Is the ground state in a magnetic field rotationally symmetric?

(a) A particle in the plane has H = −∇² − BL + B²r²/4 + v, with L its angular momentum, B = 3 and v = 4r + 8/r. Let E(m) be its lowest energy with L = m. Without a field the ground state has m = 0. Prove or refute that it still has.
(b) As in (a), with B = 4.
(c) As in (a), with B = 10.

Bounds are rounded outwards (lower ones down, upper ones up). Differences and percentages come from the rounded numbers as printed.

(a) For ψ = rᵐe^(imθ)f(r) with m ≥ 0, f is a radial function in 2m + 2 dimensions with V = v + B²r²/4 − mB, and E(−m) = E(m) + 2mB.

For m = 3, V = 9r²/4 + 4r − 9 + 8/r. The state f = e^(−a²r²/2) has ⟨rⁿ⁺²⟩/⟨rⁿ⟩ = (n + 8)/(2a²) and ⟨r⟩ = 35√π/(32a), and kinetic energy 4a². So ⟨H⟩ = 4a² + 9/a² + 35√π/(8a) − 9 + 5√π·a/2, which has a minimum near a = 1.24, and a = 5/4 gives E(3) ≤ 25/4 + 144/25 + 7√π/2 − 9 + 25√π/8 = 301/100 + 53√π/8 < 14.76.

For m = 0, V = 9r²/4 + 4r + 8/r. For real W(r), integrating ‖ψ′ + Wψ‖² by parts gives H = A†A + U, with A = d/dr + W and U = V + div W − W², where div W = W′ + W/r (it is enough to treat ψ that vanish near r = 0). As A†A ≥ 0, E(0) ≥ inf U, and a number lies under U if the difference can be written with no negative term. With W = ar, U = (9/4 − a²)r² + 4r + 2a + 8/r, and inf U is largest near a = 0.888. For W = r,
  div W = 2 and W² = r²
  U = 5r²/4 + 4r + 2 + 8/r
  r(U − 91/6) = 5r³/4 + 4r² − 79r/6 + 8 = (r − 1)²(5r/4 + 23/48) + (289/48)(r − 19/17)² ≥ 0
so E(0) ≥ 91/6 > 15.16.

So the claim is false. Uncertified, the levels for m = 0 to 5 are 17.431, 15.513, 14.867, 14.732, 14.825 and 15.031. The proved E(0) − E(3) ≥ 15.16 − 14.76 = 0.4 is 15% of the numerical difference.

(b) For m = 4, V = 4r² + 4r − 16 + 8/r. The state f = e^(−a²r²/2) has ⟨rⁿ⁺²⟩/⟨rⁿ⟩ = (n + 10)/(2a²) and ⟨r⟩ = 315√π/(256a), and kinetic energy 5a². So ⟨H⟩ = 5a² + 20/a² + 315√π/(64a) − 16 + 35√π·a/16, which has a minimum near a = 1.42, and a = 3/2 gives E(4) ≤ 45/4 + 80/9 + 105√π/32 − 16 + 105√π/32 < 15.78.

For m = 0, V = 4r² + 4r + 8/r. With W = ar, U = (4 − a²)r² + 4r + 2a + 8/r, and inf U is largest near a = 1.14. For W = r,
  div W = 2 and W² = r²
  U = 3r² + 4r + 2 + 8/r
  r(U − 811/48) = 3r³ + 4r² − 715r/48 + 8 = (r − 11/12)²(3r + 19/2) + 5/288 ≥ 0
so E(0) ≥ 811/48 > 16.89.

So the claim is false. Uncertified, the levels for m = 0 to 5 are 19.654, 17.071, 16.084, 15.722, 15.640 and 15.700. The proved E(0) − E(4) ≥ 16.89 − 15.78 = 1.11 is 28% of the numerical difference.

(c) For m = 5, V = 25r² + 4r − 50 + 8/r. The state f = e^(−a²r²/2) has ⟨rⁿ⁺²⟩/⟨rⁿ⟩ = (n + 12)/(2a²) and ⟨r⟩ = 693√π/(512a), and kinetic energy 6a². So ⟨H⟩ = 6a² + 150/a² + 693√π/(128a) − 50 + 63√π·a/32, which has a minimum near a = 2.21, and a = 7/3 gives E(5) ≤ 98/3 + 1350/49 + 297√π/128 − 50 + 147√π/32 < 22.48.

For m = 0, V = 25r² + 4r + 8/r. With W = ar, U = (25 − a²)r² + 4r + 2a + 8/r, and inf U is largest near a = 2.92. For W = 3r,
  div W = 6 and W² = 9r²
  U = 16r² + 4r + 6 + 8/r
  r(U − 27) = 16r³ + 4r² − 21r + 8 = (r − 7/12)²(16r + 68/3) + 31/108 ≥ 0
so E(0) ≥ 27.

So the claim is false. Uncertified, the levels for m = 0 to 5 are 32.984, 26.936, 24.474, 23.222, 22.502 and 22.062. The proved E(0) − E(5) ≥ 27 − 22.48 = 4.52 is 41% of the numerical difference.